Free energy of the spin-½ transverse-field Ising antiferromagnet on the quartz net at T = 2

The infinite quartz net has sites A, B and C in each cell (x,y,z). The bonds are A–B, A–B(−1,0,0), A–C(−1,0,−1), A–C(0,−1,−1), B–C, B–C(0,−1,0) and their translates, where a bare letter means cell 0. Each site has Pauli matrices X, Y, Z, and H is the sum of XᵢXⱼ over bonds and −Zᵢ over sites. Bound f = −T ln tr e^(−H/T) per site.

Bounds are rounded outwards (lower ones down, upper ones up). Gaps and their scale Δ come from the printed numbers, and Δ is rounded up.

Cover the lattice with copies of a tile of N sites. The product of their Gibbs states gives Nf ≤ −T ln tr e^(−H_tile/T) + ⟨cut bonds⟩ (Gibbs–Bogoliubov). For a lower bound, put bonds related by H's symmetries in one class, and divide each coupling in the tile by the share of its class that the tiles keep. H is then the mean of that tiling's symmetric images, and as f is concave in H, Nf is at least the scaled tile's free energy.

The tile 1 = A, 2 = B, 3 = C has these levels.
even number of ↓: on ↑↑↑, ↑↓↓, ↓↑↓, ↓↓↑, [−3, 1, 0, 1; 1, 1, 1, 0; 0, 1, 1, 1; 1, 0, 1, 1] gives −3.494, −0.110, 1, 2.604
odd number of ↓: on ↑↑↓, ↑↓↑, ↓↑↑, ↓↓↓, [−1, 1, 0, 1; 1, −1, 1, 0; 0, 1, −1, 1; 1, 0, 1, 3] gives −2.604, −1, 0.110, 3.494
With them unrounded, the trace is e^(1.75) + e^(1.30) + e^(1/2) + e^(0.05) + e^(−0.05) + … ≈ 14.118, and the cut bonds average zero, so f ≤ −1.7649. Scaling 1–2, 2–3 by 3 makes the trace e^(3.258) + e^(3.159) + e^(1/2) + e^(0.40) + e^(−0.40) + … ≈ 54.03, so f ≥ −2.6597.

The tile 1 = C(0,0,−1), 2 = B, 3 = C, 4 = A(1,0,0), 5 = A(0,1,0), 6 = B(0,1,0), repeated by (1,0,0), (0,2,0) and (0,1,1), has these levels.
even number of ↓: −7.727, −4√2, −3.864 (×4), −2√2 (×4), −2.071, −1.035 (×4), 0 (×2), 1.035 (×4), 2.071, 2√2 (×4), 3.864 (×4), 4√2, 7.727
odd number of ↓: −4 − 2√3, −2 − 2√3 (×2), −4 (×2), −2√3 (×2), −2 (×4), 2 − 2√3 (×2), −4 + 2√3, 0 (×4), 4 − 2√3, −2 + 2√3 (×2), 2 (×4), 2√3 (×2), 4 (×2), 2 + 2√3 (×2), 4 + 2√3
With them unrounded, the trace is e^(3.86) + e^(3.73) + e^(2.83) + 2e^(2.73) + 2e^(2) + … ≈ 247.4, so f ≤ −1.8370. Scaling 2–3, 1–4, 2–4, 1–5, 3–6, 5–6 by 2 makes the trace e^(6.38) + e^(6.38) + e^(3.91) + 2e^(3.65) + e^(2.91) + … ≈ 1552.9, so f ≥ −2.4493.

These are the bounds from the most compact tiles found, with times that leave out that search.
N | bonds kept | f ≥ | f ≤ | time
3 | 2 of 6 | −2.6597 | −1.7649 | <0.01 s
6 | 6 of 12 | −2.4493 | −1.8370 | 0.01 s
9 | 10 of 18 | −2.3908 | −1.8615 | 0.1 s

Now order the sites by z, then y, then x, then letter. Give each a shield, a few earlier sites, and let h be its bonds to earlier sites plus its field. By strong subadditivity, f is at least the mean over sites of ⟨h⟩ − T[S(site and shield) − S(shield)]. Each term alone is at least −T ln λmax(R), where R is e^(−h/T) traced over the site.
A has the earlier neighbours B(−1,0,0), C(−1,0,−1), C(0,−1,−1), and R has eigenvalues 2.521 (×6), 5.066 (×2). Its shield then grows by C(0,−1,0).
B has the earlier neighbours A, C(0,−1,0), and R has eigenvalues 2.255 (×2), 3.386 (×2). Its shield then grows by C(0,0,−1), C(1,−1,−1).
C has the earlier neighbour B, and R = 2.521. Its shield then grows by C(1,−1,0), C(0,1,−1), C(−1,1,−1).
So −(2/3) ln(5.066 × 3.386 × 2.521) gives f ≥ −2.52. The Markov entropy decomposition instead minimizes that mean over density matrices that agree wherever their images under H's symmetries overlap, with shields grown to k sites. Its gap to the best tiling's f ≤ −1.8615 is given relative to Δ = 0.896, the most that the best lower bound lets f lie below −T ln 2.
k | unknown averages | f ≥ | gap/Δ | time
1 | 56 | −2.3862 | 59% | 0.2 s
2 | 66 | −2.3415 | 54% | 0.1 s
3 | 159 | −2.3005 | 49% | 0.3 s
4 | 689 | −2.2821 | 47% | 2 s

These are some uncertified averages in the density matrices that attain those bounds, with a dash where none of them holds the sites.
average | k = 1 | k = 2 | k = 4
⟨XX⟩ on A, B | −0.707 | −0.707 | −0.718
⟨Z⟩ on A | 0.266 | 0.265 | 0.265
⟨XX⟩ on B(−1,0,0), C(−1,0,−1) | 0.930 | 0.929 | 0.714
⟨XX⟩ on B(−1,0,0), C(0,−1,−1) | 0.928 | 0.714 | 0.715
⟨XX⟩ on C(−1,0,−1), C(0,−1,−1) | 0.928 | 0.703 | 0.711
⟨XX⟩ on B, C(1,−1,0) | – | −0.931 | −0.928

With translations as the only lattice symmetry, k = 3 gives −2.3360. For comparison, the high-temperature series −T ln 2 − (3/2)T⁻¹ + (11/12)T⁻³ is no bound. It is set beside the bounds on f here.
T | k = 3 ≥ | tiles ≤ | series
8 | −5.773 | −5.676 | −5.731
4 | −3.244 | −3.028 | −3.133
2 | −2.301 | −1.861 | −2.022
1 | −2.133 | −1.472 | −1.276
1/2 | −2.127 | −1.392 | 3.987